Free energy of the spin-½ transverse-field Ising model on the bilayer trellis lattice with two types of bond at T = 3

The infinite bilayer trellis lattice has sites A, B, C and D in each cell (x,y). With a bare letter meaning cell 0, the bonds of type 1 are the translates of A–A(1,0), A–C, A–C(−1,0), A–C(0,−1), B–B(1,0), B–D, B–D(−1,0), B–D(0,−1), C–C(1,0) and D–D(1,0); those of type 2 are the translates of A–B and C–D. Each site has Pauli matrices X, Y, Z, and H is the sum of XᵢXⱼ over bonds of type 1, −(1/2) XᵢXⱼ over bonds of type 2 and −2 Zᵢ over sites. Bound f = −T ln tr e^(−H/T) per site.

Bounds are rounded outwards (lower ones down, upper ones up). Gaps and their scale Δ come from the printed numbers, and Δ is rounded up.

Cover the lattice with copies of a tile of N sites. The product of their Gibbs states gives Nf ≤ −T ln tr e^(−H_tile/T) + ⟨cut bonds⟩ (Gibbs–Bogoliubov).

The tile 1 = A, 2 = B, 3 = C, 4 = D has these levels.
even number of ↓: the characteristic polynomial has the factor E⁴ − 74E² + 329, and the levels are −8.322, −2.180, 0 (×4), 2.180, 8.322
odd number of ↓: (−3 − √73)/2, (−1 − √65)/2, (1 − √65)/2, (3 − √73)/2, (−3 + √73)/2, (−1 + √65)/2, (1 + √65)/2, (3 + √73)/2
With them unrounded, the trace is e^(2.77) + e^(1.92) + e^(1.51) + e^(1.18) + e^(0.92) + … ≈ 40.847, and the cut bonds average zero, so f ≤ −2.7823.

These are the bounds from the tiles found to keep the most squared coupling, with times that leave out that search.
N | bonds kept | f ≤ | time
4 | 4 of 12 | −2.7823 | <0.01 s
8 | 14 of 24 | −2.8485 | 0.02 s

Now order the sites by y, then x, then letter. Give each a shield, a few earlier sites, and let h be its bonds to earlier sites plus its field. By strong subadditivity, f is at least the mean over sites of ⟨h⟩ − T[S(site and shield) − S(shield)]. Each term alone is at least −T ln λmax(R), where R is e^(−h/T) traced over the site.
A has the earlier neighbours C(−1,0), A(−1,0), C(0,−1), and R has eigenvalues 2.582 (×6), 3.627 (×2). Its shield then grows by C(1,−1).
B has the earlier neighbours A, D(−1,0), B(−1,0), D(0,−1), and R has eigenvalues 2.491 (×6), 2.736 (×6), 3.251 (×2), 4.094 (×2).
C has the earlier neighbours A, C(−1,0), and R has eigenvalues 2.461 (×2), 2.957 (×2). Its shield then grows by C(1,−1), B.
D has the earlier neighbours C, B, D(−1,0), and R has eigenvalues 2.491 (×4), 2.736 (×2), 3.251 (×2). Its shield then grows by D(1,−1).
So −(3/4) ln(3.627 × 4.094 × 2.957 × 3.251) gives f ≥ −3.73. The Markov entropy decomposition instead minimizes that mean over density matrices that agree wherever their images under H's symmetries overlap, with shields grown to k sites. Its gap to the best tiling's f ≤ −2.8485 is given relative to Δ = 0.994, the most that the best lower bound lets f lie below −T ln 2.
k | unknown averages | f ≥ | gap/Δ | time
2 | 262 | −3.1179 | 27% | 0.6 s
3 | 300 | −3.1121 | 27% | 0.5 s
4 | 779 | −3.0728 | 23% | 2 s

These are some uncertified averages in the density matrices that attain those bounds.
average | k = 2 | k = 3 | k = 4
⟨XX⟩ on A, A(1,0) | −0.348 | −0.365 | −0.304
⟨XX⟩ on A, C | −0.133 | −0.118 | −0.153
⟨XX⟩ on A, C(0,−1) | −0.399 | −0.396 | −0.360
⟨XX⟩ on A, B | 0.378 | 0.383 | 0.353
⟨Z⟩ on A | 0.487 | 0.484 | 0.497
⟨XX⟩ on C(−1,0), C(0,−1) | 0.104 | −0.011 | 0.160
⟨XX⟩ on A(−1,0), C(0,−1) | 0.669 | 0.728 | 0.293
⟨XX⟩ on A, D(−1,0) | −0.074 | −0.036 | −0.068
⟨XX⟩ on A, B(−1,0) | −0.697 | −0.733 | −0.648

With translations as the only lattice symmetry, k = 2 gives −3.1408. For comparison, the high-temperature series −T ln 2 − (53/16)T⁻¹ + T⁻² + (1241/384)T⁻³ is no bound. It is set beside the bounds on f here.
T | k = 2 ≥ | tiles ≤ | series
12 | −8.641 | −8.536 | −8.585
6 | −4.764 | −4.581 | −4.668
3 | −3.118 | −2.848 | −2.953
3/2 | −2.580 | −2.267 | −1.846
3/4 | −2.477 | −2.153 | 4.502